A ladder of bounds on the lowest ¹A′, ³A′ and ³A″ levels of He₂H³⁺ (isosceles triangle with apex angle 90°, R = 2.5 bohr)

Two electrons move in the continuum around fixed nuclei: He(1) and H are each a distance R from He(2), at an angle of 90°, where R = 2.5. In atomic units Ĥ = h₁ + h₂ + 1/r₁₂, with h = −∇²/2 − 2/r_He(1) − 2/r_He(2) − 1/r_H. Energies omit the nuclear repulsion, 2/2.5 + 4/2.5 + 2/3.536 ≈ 2.966. The point group is Cs, with He(1) at (1.58, 0, 0), He(2) at (−0.79, −0.79, 0) and H at (−1.58, 1.58, 0). In each of the sectors ¹A′ (totally symmetric), ³A′ and ³A″ (transforming like z), the levels are E₀ ≤ E₁ ≤ …, with each multiplet counted once. Enclose E₀.

Bounds are rounded outwards (lower ones and ρ down, upper ones up). Percentage gaps come from the printed numbers.

The simplest bound unites the centres. With the hydrogen-like g_A = −∇²/2 − 5/r_A, h = (2/5)g_He(1) + (2/5)g_He(2) + (1/5)g_H, so dropping the repulsion and filling each g's shells gives at least −25 for singlets (1s²) and −15.625 for triplets (1s 2s). The states of h below −0.85 are counted by the eigenvalues above 1 of its Birman–Schwinger kernel. Expanding that in 1518 Sturmians, with a bound on the rest, shows that eigenvalue number 16 is at most 0.967, so there are only 15: 11×a′ + 4×a″. Gaussian orbitals |i⟩ approximate those, and 9×a′ + 4×a″ more allow for correlation. Bounds on their residuals prove h ≥ Σ eᵢ|i⟩⟨i| − 0.85(1 − P), where P projects on all 28. These are the main ones used below, with their radius about the centre of charge, their mean inverse distance from each kind of centre (which shows where they sit) and their e:

orbital | √⟨r²⟩ | ⟨1/r_He(1)⟩ | ⟨1/r_He(2)⟩ | ⟨1/r_H⟩ | e
1a′ | 1.41 | 0.77 | 1.57 | 0.38 | −3.2626
2a′ | 1.68 | 1.64 | 0.85 | 0.32 | −3.0392
3a′ | 2.14 | 0.37 | 0.55 | 0.96 | −1.9083
1a″ | 2.12 | 0.48 | 0.55 | 0.35 | −1.6178
4a′ | 2.0 | 0.66 | 0.66 | 0.38 | −1.5563
2a″ | 2.7 | 0.49 | 0.44 | 0.32 | −1.2240
3a″ | 3.0 | 0.33 | 0.38 | 0.38 | −1.0794

¹A′ has 20·21/2 (a′⊗a′) + 8·9/2 (a″⊗a″) = 246 configurations. ³A′ has 20·19/2 (a′⊗a′) + 8·7/2 (a″⊗a″) = 218 configurations. ³A″ has 20·8 (a′⊗a″) = 160 configurations. Without repulsion a configuration has its bare energy, the sum of its e. A state with an electron outside P is only known to lie above −3.2626 − 0.85 = −4.1126, a ceiling on every bound from these orbitals. Bazley's projection restores part of the repulsion: by Cauchy–Schwarz, 1/r₁₂ is at least the operator that is (Q r₁₂ Q)⁻¹ on a set Q of configurations and 0 elsewhere, so that replacement lowers every level.

Alone in Q, a configuration is lifted by 1/⟨r₁₂⟩, which is less than its true ⟨1/r₁₂⟩, while the others stay at their bare energies. The lowest few are:

sector | configuration | bare | ⟨r₁₂⟩ | bare + 1/⟨r₁₂⟩ | ⟨1/r₁₂⟩
¹A′ | (1a′)² | −3.2626 − 3.2626 = −6.5252 | 1.598 | −5.90 | 0.931
¹A′ | 1a′ 2a′ | −3.2626 − 3.0392 = −6.3018 | 1.459 | −5.62 | 1.04
¹A′ | (2a′)² | −3.0392 − 3.0392 = −6.0784 | 1.680 | −5.48 | 0.964
¹A′ | 1a′ 3a′ | −3.2626 − 1.9083 = −5.1709 | 2.459 | −4.76 | 0.521
³A′ | 1a′ 2a′ | −3.2626 − 3.0392 = −6.3018 | 2.563 | −5.91 | 0.422
³A′ | 1a′ 3a′ | −3.2626 − 1.9083 = −5.1709 | 2.595 | −4.79 | 0.443
³A′ | 2a′ 3a′ | −3.0392 − 1.9083 = −4.9475 | 2.961 | −4.61 | 0.385
³A′ | 1a′ 4a′ | −3.2626 − 1.5563 = −4.8189 | 2.217 | −4.37 | 0.536
³A″ | 1a′ 1a″ | −3.2626 − 1.6178 = −4.8804 | 2.415 | −4.47 | 0.485
³A″ | 2a′ 1a″ | −3.0392 − 1.6178 = −4.6570 | 2.504 | −4.26 | 0.467
³A″ | 1a′ 2a″ | −3.2626 − 1.2240 = −4.4866 | 2.837 | −4.13 | 0.421
³A″ | 1a′ 3a″ | −3.2626 − 1.0794 = −4.3420 | 3.197 | −4.03 | 0.363

With Q made of all configurations of the lowest orbitals (17 s in all), each sector's first two levels are bounded as follows:

orbitals | size of Q in ¹A′ | E₀ ≥ | E₁ ≥ | size of Q in ³A′ | E₀ ≥ | E₁ ≥ | size of Q in ³A″ | E₀ ≥ | E₁ ≥
1 | 1 | −6.3018 | −6.0784 | 0 | −6.3018 | −5.1709 | 0 | −4.8804 | −4.6570
2 | 3 | −5.9658 | −5.4672 | 1 | −5.9117 | −5.1709 | 0 | −4.8804 | −4.6570
3 | 6 | −5.9650 | −5.4602 | 3 | −5.9116 | −4.8189 | 0 | −4.8804 | −4.6570
4 | 7 | −5.9644 | −5.4595 | 3 | −5.9116 | −4.8189 | 3 | −4.4866 | −4.4666
6 | 16 | −5.9583 | −5.4442 | 10 | −5.9027 | −4.7845 | 5 | −4.4866 | −4.4656
9 | 31 | −5.9541 | −5.4291 | 22 | −5.8994 | −4.7814 | 14 | −4.4589 | −4.3420
15 | 76 | −5.9523 | −5.4237 | 61 | −5.8977 | −4.7744 | 44 | −4.4507 | −4.2568
21 | 141 | −5.9455 | −5.4064 | 120 | −5.8932 | −4.7708 | 90 | −4.4470 | −4.2521
28 | 246 | −5.9411 | −5.3599 | 218 | −5.8895 | −4.7665 | 160 | −4.4384 | −4.2461

For a normalized ψ of K symmetrized correlated Gaussians, λ = ⟨Ĥ⟩ is an upper bound and r = (Ĥ − λ)ψ is the residual. If λ < ρ ≤ E₁, then (Ĥ − E₀)(Ĥ − ρ) ≥ 0, which gives Temple's E₀ ≥ λ − ‖r‖²/(ρ − λ). Even with half its kinetic energy, h is certified to stay above −6. So with T the electrons' kinetic energy and any s > 0, Ĥ + c ≥ (T + s)/2 for c = 12 + s/2. Dividing the product by Ĥ + c discounts the residual's short wavelengths, and gives the weighted bound E₀ ≥ λ − μ(ρ + c)/(ρ − λ) for a certified μ ≥ 2⟨r|(T + s)⁻¹|r⟩. Both norms are rounded up far enough to cover the rounding of λ.

¹A′ has ρ = −5.36, s = 2 and c = 13:

K | λ | ‖r‖² | μ | Temple's bound | weighted bound | seconds
4 | −5.825 | 8.46 | 0.209 | −24.1 | −9.259 | 0.2
8 | −5.905 | 5.11 | 0.0443 | −15.29 | −6.527 | 0.5
16 | −5.924 | 2.96 | 0.0144 | −11.18 | −6.120 | 1.1
32 | −5.9301 | 1.57 | 0.00281 | −8.69 | −5.9678 | 2.1
64 | −5.93127 | 0.734 | 0.000375 | −7.22 | −5.93629 | 5.5
128 | −5.931403 | 0.277 | 5.03×10⁻⁵ | −6.417 | −5.932076 | 15
256 | −5.9314198 | 0.106 | 4.80×10⁻⁶ | −6.117 | −5.9314840 | 51

In the last row ρ − λ = 0.5714198, so the weighted bound subtracts 4.80×10⁻⁶·7.64/0.5714198 ≤ 0.0000642.

³A′ has ρ = −4.767, s = 2 and c = 13:

K | λ | ‖r‖² | μ | Temple's bound | weighted bound | seconds
4 | −5.797 | 7.91 | 0.169 | −13.48 | −7.148 | 0.1
8 | −5.869 | 4.40 | 0.0291 | −9.87 | −6.087 | 0.3
16 | −5.8811 | 2.18 | 0.00600 | −7.84 | −5.9255 | 0.7
32 | −5.88345 | 1.16 | 0.00109 | −6.93 | −5.89149 | 1.5
64 | −5.88385 | 0.534 | 0.000139 | −6.362 | −5.88488 | 3.9
128 | −5.883908 | 0.216 | 1.48×10⁻⁵ | −6.078 | −5.884018 | 13
256 | −5.8839134 | 0.0848 | 2.15×10⁻⁶ | −5.9599 | −5.8839293 | 52

In the last row ρ − λ = 1.1169134, so the weighted bound subtracts 2.15×10⁻⁶·8.233/1.1169134 ≤ 0.0000159.

³A″ has ρ = −4.247, s = 2 and c = 13:

K | λ | ‖r‖² | μ | Temple's bound | weighted bound | seconds
4 | −4.352 | 3.97 | 0.131 | −42.2 | −15.273 | 0.3
8 | −4.404 | 2.80 | 0.0433 | −22.3 | −6.819 | 0.6
16 | −4.424 | 1.74 | 0.0144 | −14.26 | −5.137 | 1.5
32 | −4.4312 | 0.973 | 0.00372 | −9.72 | −4.6080 | 3.5
64 | −4.4326 | 0.501 | 0.000853 | −7.14 | −4.4729 | 8.1
128 | −4.43298 | 0.186 | 0.000190 | −5.44 | −4.44193 | 22
256 | −4.43304 | 0.0877 | 3.72×10⁻⁵ | −4.905 | −4.43480 | 79

In the last row ρ − λ = 0.18604, so the weighted bound subtracts 3.72×10⁻⁵·8.753/0.18604 ≤ 0.00176.

Here are the lower bounds together. In brackets is each one's gap to the best upper bound, relative to the ionization energy (the ion's ground energy, from a separate trial function, less this level's upper bound: −3.262 + 5.931 = 2.669 for ¹A′, −3.262 + 5.883 = 2.621 for ³A′, −3.262 + 4.433 = 1.171 for ³A″).

method | ¹A′ | ³A′ | ³A″
united centres | −25 (714%) | −15.625 (372%) | −15.625 (956%)
bare | −6.5252 (22%) | −6.3018 (16%) | −4.8804 (38%)
Bazley, one configuration | −6.3018 (14%) | −5.9117 (1.1%) | −4.6570 (19%)
Bazley, 28 orbitals | −5.9411 (0.36%) | −5.8895 (0.21%) | −4.4384 (0.46%)
Temple | −6.117 (7.0%) | −5.9599 (2.9%) | −4.905 (40%)
weighted | −5.9314840 (0.0024%) | −5.8839293 (0.00061%) | −4.43480 (0.15%)
E₀ ∈ | [−5.9314840, −5.9314198] | [−5.8839293, −5.8839134] | [−4.43480, −4.43304]

³A′ − ¹A′ is in [0.0474905, 0.0475706], and the first row whose bound on ³A′ proves that order is "Bazley, one configuration". ³A″ − ¹A′ is in [1.4966198, 1.4984440], and the first row whose bound on ³A″ proves that order is "bare". Adding at least 2.965 for the centres puts ¹A′ above −2.967, at least 1.033 above separated ground-state He⁺ + He⁺ + H⁺ (−2 − 2 = −4). Adding at least 2.965 for the centres puts ³A′ above −2.919, at least 1.081 above separated ground-state He⁺ + He⁺ + H⁺. The lowest triplet is ³A′, as the same methods give ³A″ ≥ −4.43480. The last trial functions have these means, which are not bounds (Σ runs over the electrons, and equivalent centres are averaged):

state | kinetic energy | r₁₂ | 1/r₁₂ | Σ1/r_He(1) | Σ1/r_He(2) | Σ1/r_H
¹A′ | 3.745 | 2.51 | 0.453 | 2.326 | 2.387 | 0.703
³A′ | 4.050 | 2.64 | 0.407 | 2.412 | 2.410 | 0.696
³A″ | 2.385 | 2.80 | 0.411 | 1.333 | 1.925 | 0.714